Li²⁺ in a spherical cavity with a harmonic potential: Temple and Lehmann bounds

In atomic units, H = −½∇² − 3/r + ½r² acts in the 3D continuum region r < 1.5, with ψ = 0 at r = 1.5. Enclose E, the lowest level with ℓ = 0. Levels are counted within that sector.

Bounds, including intermediate ones, are rounded outwards (lower ones down, upper ones up). Gaps and percentages come from the printed numbers.

If E < ρ ≤ E₂, the second level, then (H − E)(H − ρ) ≥ 0. That gives Temple's E ≥ ⟨H⟩ − variance/(ρ − ⟨H⟩) whenever ⟨H⟩ < ρ. The term ½r² is at least 0. Removing the wall at r = 1.5 lowers every level, to the Coulomb level n = 2, so E₂ ≥ −3²/(2·2²) = −1.125. A share 0.72 of the kinetic energy holds −3/r above its level n = 1, −4.5/0.72. The other 0.28 sees the empty cavity, whose second level exceeds 8.772, so E₂ ≥ 0.28·8.772 − 4.5/0.72 ≥ −3.794. The tangent 3/r ≤ (1/8)/r² + 18 turns the empty cavity's Bessel order 1/2 into 0. That function's second positive zero exceeds 5.52, so E₂ ≥ 5.52²/4.5 − 18 ≥ −11.23. Rounding down, take ρ = −1.2.

Put r = 1.5x and write the radial function as f(x). On 0 < x < 1,
  Hf = [−16x f″ − 32f′ − (144 − 81x³)f]/(72x).
The measure is x² dx, and f needs f(1) = 0. The first four basis functions are
  f₁ = 1 − x,  Hf₁ = −(14/9)/x + 2 + (9/8)x² − (9/8)x³
  f₂ = x − x²,  Hf₂ = −(4/9)/x − 2/3 + 2x + (9/8)x³ − (9/8)x⁴
  f₃ = x² − x³,  Hf₃ = −4/3 + (2/3)x + 2x² + (9/8)x⁴ − (9/8)x⁵
  f₄ = x³ − x⁴,  Hf₄ = −(8/3)x + (22/9)x² + 2x³ + (9/8)x⁵ − (9/8)x⁶
i, j | ⟨fᵢ, fⱼ⟩ | ⟨fᵢ, Hfⱼ⟩ | ⟨Hfᵢ, Hfⱼ⟩
1, 1 | 1/30 | −619/7560 | 451421/725760
1, 2 | 1/60 | −1387/60480 | 83107/290304
2, 2 | 1/105 | 23/30240 | 392347/1995840
1, 3 | 1/105 | −67/10080 | 333563/1995840
2, 3 | 1/168 | 127/20160 | 1415389/7983360
3, 3 | 1/252 | 29/3080 | 3545603/17297280
1, 4 | 1/168 | −67/60480 | 1052477/7983360
2, 4 | 1/252 | 607/83160 | 9252569/51891840
3, 4 | 1/360 | 1069/110880 | 4713833/20756736
4, 4 | 1/495 | 63989/6486480 | 6855089/25945920

Alone, f₁ has ⟨H⟩ = −619/252 ≈ −2.456 and variance 12.626. Subtracting 12.626/1.256 ≈ 10.1 gives E ≥ −12.6.
The 2×2 secular equation 48384ε² − 12192ε − 717187 = 0 has roots −3.7261 and 3.9781 (rounded up), so E ≤ −3.7261. Lehmann's vector, which maximizes the Temple bound, is near
  f = 3f₁ − 2f₂ = 3 − 5x + 2x²,
  Hf = −(34/9)/x + 22/3 − 4x + (27/8)x² − (45/8)x³ + (9/4)x⁴,
with ⟨H⟩ = −6935/2088 ≈ −3.32 and variance 10.32. Subtracting 10.32/2.12 ≈ 4.87 gives E ≥ −8.19.
The 3×3 secular equation ε³ − 14.3131ε² − 35.4287ε + 178.718 ≈ 0 has roots −4.2068, 2.6824 and 15.838 (rounded up), so E ≤ −4.2068. Lehmann's vector is near
  f = 5f₁ − 10f₂ + 6f₃ = 5 − 15x + 16x² − 6x³,
  Hf = −(10/3)/x + 26/3 − 16x + (141/8)x² − (135/8)x³ + 18x⁴ − (27/4)x⁵,
with ⟨H⟩ = −27353/6600 ≈ −4.14 and variance 5.609. Subtracting 5.609/2.94 ≈ 1.91 gives E ≥ −6.05.
The 4×4 secular equation ε⁴ − 47.71698ε³ + 393.8924ε² + 1346.979ε − 5557.304 ≈ 0 has roots −4.2860, 2.6742, 13.553 and 35.776 (rounded up), so E ≤ −4.2860. Lehmann's vector is near
  f = 11f₁ − 33f₂ + 39f₃ − 16f₄ = 11 − 44x + 72x² − 55x³ + 16x⁴,
  Hf = −(22/9)/x − 8 + (8/3)x + (3691/72)x² − (163/2)x³ + 81x⁴ − (495/8)x⁵ + 18x⁶,
with ⟨H⟩ ≈ −4.269 and variance 0.8925. Subtracting 0.8925/3.069 ≈ 0.291 gives E ≥ −4.560.

More polynomials close the gap, which is given relative to Δ = E₂ − E ≈ 6.96:
functions | Ritz upper | Temple with Ritz's vector | Lehmann lower | gap/Δ | seconds
1 | −2 | −13 | −13 | 1.6 | 0.001
2 | −3.7 | −9.2 | −8.1 | 0.63 | 0.002
3 | −4.2 | −6.1 | −6.0 | 0.26 | 0.004
4 | −4.28 | −4.61 | −4.54 | 0.037 | 0.004
6 | −4.29341 | −4.29498 | −4.29420 | 1.1e-4 | 0.007
8 | −4.29342518 | −4.29342734 | −4.29342603 | 1.2e-7 | 0.01
11 | −4.2934251892708 | −4.2934251892952 | −4.2934251892783 | 1.1e-12 | 0.02

The lower bound that each floor gives, with four functions (the last is min Hψ/ψ for a polynomial with one node):
floor | ρ | Lehmann
free atom | −1.125 | −4.525
shared kinetic energy | −3.794 | −5.894
inverse-square tangent | −11.23 | no bound
local energy | 2.67 | −4.296
At ρ = −1.2, raising the lower bound from −4.54 to −4.2934251892783 closes 95% of the 4-function gap.

Local-energy bounds on the same level as the outer wall moves:
outer wall's r | lower | upper
1.05 | −3.8597 | −3.8596
1.35 | −4.2348 | −4.2347
1.5 | −4.2935 | −4.2934
1.95 | −4.3387 | −4.3386